Two-dimensional H in a harmonic well, odd in x and z: a lower bound from the local energy, built term by term

An electron moves in the xz plane at distance r from a charge 1 fixed at the origin, and at distance ρ from the z axis. A harmonic trap centred on the origin has frequency 0.06 along z and 0 across. E is the lowest level that is odd in x and z. In atomic units
  H = −∇²/2 + V, with V = 9z²/5000 − 1/r.
A large variational calculation gives E ≈ −0.042834 (computed), and the continuum for this symmetry starts at 0.09. The task is to prove a lower bound without a basis set.

The configurations are 0 ≤ ρ ≤ r, and V = −1/r + 9r²/5000 − 9ρ²/5000. The lowest state is unique and has no nodes beyond those that its symmetry forces, so it is χ times a function of r and ρ², where χ = xz. As ∇²χ = 0, ∇²(χf) = χΔf, where Δf = ∇²f + 2∇χ·∇f/χ. Then, off the axis,
  |∇r|² = 1, |∇ρ|² = 1, ∇r·∇ρ = ρ/r, Δr = 5/r, Δρ = 2/ρ.

The local energy of φ = χ exp(−S) is
  W = Hφ/φ = V + ΔS/2 − |∇S|²/2.
For any state ψ of this form, integration by parts gives ⟨ψ|H − W|ψ⟩ = ∫|∇ψ − ψ∇φ/φ|²/2 ≥ 0, so E ≥ inf W (Barta's inequality). Here S must be finite inside the region. It may have cusps, but no kink across a line, which would add a delta function to W. W is concave in the coefficients of S, so optimizing them is a convex problem with one constraint for each configuration, and only a few constraints are active. Adding a multiple of f to S changes W at the rate Δf/2 − ∇S·∇f. It can raise the best bound by at most its coefficient times the sum of these rates, weighted by the active constraints' Lagrange multipliers. Limits are for ε → 0⁺. Where W diverges, the constraint is that its leading coefficient is not negative, and the rates are those of that coefficient. The rates use the printed coefficients. Multipliers and optimized values are only computed. The multipliers add up to 1, apart from those where W diverges, and negligible ones are left out. “Proved” means that W ≥ the bound, with its denominators cleared, was verified rigorously for all configurations by Bernstein subdivision. Proved bounds are rounded down, and the gaps and their percentages come from the bounds and E as printed.

Start with S = αr, for which
  W = (5α − 2)/(2r) − α²/2 + 9r²/5000 − 9ρ²/5000.
With α = 0.4, E ≥ −0.08 is proved, which leaves a gap of 0.037 to the computed E.
At the optimum, the active constraints are:
  (1) r = 5, ρ = 5 (perpendicular to the axis): W = −α²/2 + α/2 − 1/5, multiplier 0.8
  (2) r = 1/ε, ρ = 1/ε (far away, perpendicular to the axis): W → −α²/2, multiplier 0.2
Constraint (1) lies on r = ρ, where
  W = (5α − 2)/(2ρ) − α²/2.

Each new term comes from a scan of simple ones, with constants sized from the variational wave function. Every candidate in turn is added, with all the coefficients roughly optimized, and one is picked by how much of the gap it closes, with a penalty for a long Δf. The other candidates shown are sampled afterwards, favouring those that gain, but leaving out any that beat it or nearly tie. Pairs of the candidates shown are tried too, though some may be skipped. A pair is kept only if it looks clearly better than those tried that include the term picked and have no tiny coefficient. The search also tries dropping a term that it added earlier, or changing any constant in it. These tries are reported only when they are adopted.

Round 1. About 70 candidates are tried for a term βf, including these:
  f = r(r² − ρ²)/(5 + r), Δf = 15r/(5 + r) − 9ρ²/(r(5 + r)) − 11r²/(5 + r)² + 11ρ²/(5 + r)² + 2r³/(5 + r)³ − 2rρ²/(5 + r)³.
  f = ρ²/r, Δf = 6/r − 7ρ²/r³.
  f = (r² − ρ²)/(50 + r²), Δf = 6/(50 + r²) − 20r²/(50 + r²)² + 20ρ²/(50 + r²)² + 8r⁴/(50 + r²)³ − 8r²ρ²/(50 + r²)³.
  f = (r² − ρ²)/(100 + r²), Δf = 6/(100 + r²) − 20r²/(100 + r²)² + 20ρ²/(100 + r²)² + 8r⁴/(100 + r²)³ − 8r²ρ²/(100 + r²)³.
  f = ln(50 + r² − ρ²), Δf = 6/(50 + r² − ρ²) − 4r²/(50 + r² − ρ²)² + 4ρ²/(50 + r² − ρ²)².
One more from the sample is left out, because its weighted sum of rates is unreliable.
With all the coefficients optimized again:
  f | rates at (1), (2) | weighted sum | best β | bound
  r(r² − ρ²)/(5 + r) | 1.5, 3 | 1.8 | 0.021 | −0.046
  ρ²/r | −0.5, −0.4 | −0.48 | no gain (meaning under about 1% of what is left to gain)
  (r² − ρ²)/(50 + r²) | 0.04, 0 | 0.032 | no gain
  (r² − ρ²)/(100 + r²) | 0.024, 0 | 0.019 | no gain
  ln(50 + r² − ρ²) | 0.06, 0.06 | 0.06 | 0.59 | −0.056
Keep r(r² − ρ²)/(5 + r), so that S = αr + βr(r² − ρ²)/(5 + r).
With β = 0.021 and α = 0.426, E ≥ −0.0466 is proved, which leaves a gap of 0.0038.
At the optimum, the active constraints are:
  (1) r = 4.6, ρ = 4.6 (perpendicular to the axis): W = −α²/2 + 25α/46 + 23β/16 − 5/23, multiplier 0.66
  (2) r = 6.5, ρ = 0.1 (at 1° to the axis): multiplier 0.34

Round 2. About 70 candidates are tried for a term γf, including these:
  f = ρ²/(10 + ρ²), Δf = 6/(10 + ρ²) − 14ρ²/(10 + ρ²)² + 8ρ⁴/(10 + ρ²)³.
  f = r/(50 + ρ²), Δf = 5/(r(50 + ρ²)) − 6r/(50 + ρ²)² − 4ρ²/(r(50 + ρ²)²) + 8rρ²/(50 + ρ²)³.
  f = (r² − ρ²)/(2 + r)², Δf = 6/(2 + r)² − 18r/(2 + r)³ + 18ρ²/(r(2 + r)³) + 6r²/(2 + r)⁴ − 6ρ²/(2 + r)⁴.
  f = ρ², Δf = 6. It makes ε²W → −2γ² at r = 1/ε, ρ = 1/ε, so γ = 0.
  f = ρ⁶/r⁵, Δf = 42ρ⁴/r⁵ − 55ρ⁶/r⁷.
  f = ln(20 + r² − ρ²), Δf = 6/(20 + r² − ρ²) − 4r²/(20 + r² − ρ²)² + 4ρ²/(20 + r² − ρ²)².
With all the coefficients optimized again:
  f | rates at (1), (2) | weighted sum | best γ | bound
  ρ²/(10 + ρ²) | −0.037, 0.30 | 0.078 | 0.0054 | −0.0462
  r/(50 + ρ²) | 0.0017, −0.012 | −0.0030 | −0.84 | −0.0451
  (r² − ρ²)/(2 + r)² | 0.069, −0.055 | 0.027 | 0.028 | −0.0460
  ρ⁶/r⁵ | −1.8, 0.00000018 | −1.2 | −0.0013 | −0.0455
  ln(20 + r² − ρ²) | 0.15, −0.10 | 0.065 | 0.020 | −0.0455
Keep r/(50 + ρ²), so that S = αr + βr(r² − ρ²)/(5 + r) + γr/(50 + ρ²).
With γ = −0.9, β = 0.0223 and α = 0.4355, E ≥ −0.0451 is proved, which leaves a gap of 0.0023.
At the optimum, the active constraints are:
  (1) r = 4.2, ρ = 4.2 (perpendicular to the axis): multiplier 0.61
  (2) r = 7.7, ρ = 4.7 (at 38° to the axis): multiplier 0.39

Round 3. About 60 candidates are tried for a term δf, including these:
  f = r/(20 + ρ²), Δf = 5/(r(20 + ρ²)) − 6r/(20 + ρ²)² − 4ρ²/(r(20 + ρ²)²) + 8rρ²/(20 + ρ²)³.
  f = ρ²/r.
  f = ln(5 + r), Δf = 5/(r(5 + r)) − 1/(5 + r)².
  f = ρ²/(2 + r)², Δf = 6/(2 + r)² − 18ρ²/(r(2 + r)³) + 6ρ²/(2 + r)⁴.
  f = r² − ρ², Δf = 6.
  f = ρ²/(20 + r)², Δf = 6/(20 + r)² − 18ρ²/(r(20 + r)³) + 6ρ²/(20 + r)⁴.
With all the coefficients optimized again:
  f | rates at (1), (2) | weighted sum | best δ | bound
  r/(20 + ρ²) | 0.0058, −0.0017 | 0.0029 | 0.13 | −0.04473
  ρ²/r | −0.55, 0.089 | −0.30 | −0.0051 | −0.04392
  ln(5 + r) | 0.012, −0.024 | −0.0020 | −0.19 | −0.04479
  ρ²/(2 + r)² | −0.075, 0.011 | −0.041 | −0.038 | −0.04382
  r² − ρ² | 3, −3.3 | 0.54 | 0.0034 | −0.04424
  ρ²/(20 + r)² | −0.0025, 0.00052 | −0.0013 | −1.7 | −0.04429
Keep ρ²/(2 + r)², so that S = αr + βr(r² − ρ²)/(5 + r) + γr/(50 + ρ²) + δρ²/(2 + r)².
With δ = −0.038, γ = −0.8, β = 0.0217 and α = 0.43, E ≥ −0.04385 is proved, which leaves a gap of 0.0010.
At the optimum, the active constraints are:
  (1) r = 6.19, ρ = 4.41 (at 45° to the axis): multiplier 0.84
  (2) r = 3.2, ρ = 3.2 (perpendicular to the axis): multiplier 0.12
  (3) r = 1.6, ρ = 0 (along the axis): multiplier 0.04
Constraint (3) lies on ρ = 0, where
  W = (50α + γ − 20)/(20r) − 3γr/2500 + 9r²/5000 + 3δ/(2 + r)² + 15βr/(2(5 + r)) − 11βr²/(2(5 + r)²) + βr³/(5 + r)³ − (α + 0.02γ + 3βr²/(5 + r) − βr³/(5 + r)²)²/2.

Round 4. Try other constants in the term r/(50 + ρ²), written as r/(k + ρ²):
  k = 10: −0.04514
  k = 20: −0.04459
  k = 100: −0.04342
  k = 300: −0.04486
Keep k = 100, so that S = αr + βr(r² − ρ²)/(5 + r) + γr/(100 + ρ²) + δρ²/(2 + r)².
With δ = −0.038, γ = −2.7, β = 0.02196 and α = 0.4412, E ≥ −0.04345 is proved, which leaves a gap of 0.00062.
At the optimum, the active constraints are:
  (1) r = 6.2, ρ = 3.5 (at 34° to the axis): multiplier 0.6
  (2) r = 9.7, ρ = 9.7 (perpendicular to the axis): multiplier 0.21
  (3) r = 2.6, ρ = 2.6 (perpendicular to the axis): multiplier 0.15
  (4) r = 1.7, ρ = 0 (along the axis): multiplier 0.04

Round 5. About 60 candidates are tried for a term ηf, including these:
  f = ρ²/(20 + r)².
  f = ρ²/(r(2 + r)), Δf = 6/(r(2 + r)) − 7ρ²/(r³(2 + r)) − 7ρ²/(r²(2 + r)²) + 2ρ²/(r(2 + r)³).
  f = (r² − ρ²)²/r², Δf = 20ρ²/r² − 20ρ⁴/r⁴.
  f = ρ⁴/(20 + r)⁴, Δf = 20ρ²/(20 + r)⁴ − 52ρ⁴/(r(20 + r)⁵) + 20ρ⁴/(20 + r)⁶.
  f = rρ²/(20 + r), Δf = 6r/(20 + r) + 9ρ²/(r(20 + r)) − 11ρ²/(20 + r)² + 2rρ²/(20 + r)³. It makes ε²W → −2η² at r = 1/ε, ρ = 1/ε, so η = 0.
  f = ρ²/(5 + r)², Δf = 6/(5 + r)² − 18ρ²/(r(5 + r)³) + 6ρ²/(5 + r)⁴.
  f = ln(100 + r²), Δf = 12/(100 + r²) − 4r²/(100 + r²)².
With all the coefficients optimized again:
  f | rates at (1), (2), (3), (4) | weighted sum | best η | bound
  ρ²/(20 + r)² | 0.00161, −0.00608, 0.000185, 0.00637 | −0.000028 | no gain
  ρ²/(r(2 + r)) | 0.026, −0.030, −0.22, 0.48 | −0.0045 | no gain
  (r² − ρ²)²/r² | −1.5, 0, 0, −1.5 | −0.96 | −0.000064 | −0.04339
  ρ⁴/(20 + r)⁴ | 0.00015, −0.0011, 0.000086, 0 | −0.00013 | −0.39 | −0.04340
  ρ²/(5 + r)² | 0.0089, −0.021, −0.020, 0.067 | 0.00061 | 0.018 | −0.04342
  ln(100 + r²) | −0.0097, −0.018, 0.035, 0.043 | −0.0026 | −0.12 | −0.04326
Keep ln(100 + r²), so that S = αr + βr(r² − ρ²)/(5 + r) + γr/(100 + ρ²) + δρ²/(2 + r)² + η ln(100 + r²).
With η = −0.12, δ = −0.0393, γ = −3.5, β = 0.0224 and α = 0.455, E ≥ −0.04327 is proved, which leaves a gap of 0.00044.

In all, S = 0.455r + 0.0224r(r² − ρ²)/(5 + r) − 3.5r/(100 + ρ²) − 0.0393ρ²/(2 + r)² − 0.12 ln(100 + r²)
gives E ≥ −0.04327. The gap is 1.2% of the first one, and 0.33% of the binding energy. Optimized, all the terms give −0.04326, and leaving out one that was added earlier would give:
  without r(r² − ρ²)/(5 + r): −0.0619
  without r/(100 + ρ²): −0.0448
  without ρ²/(2 + r)²: −0.04461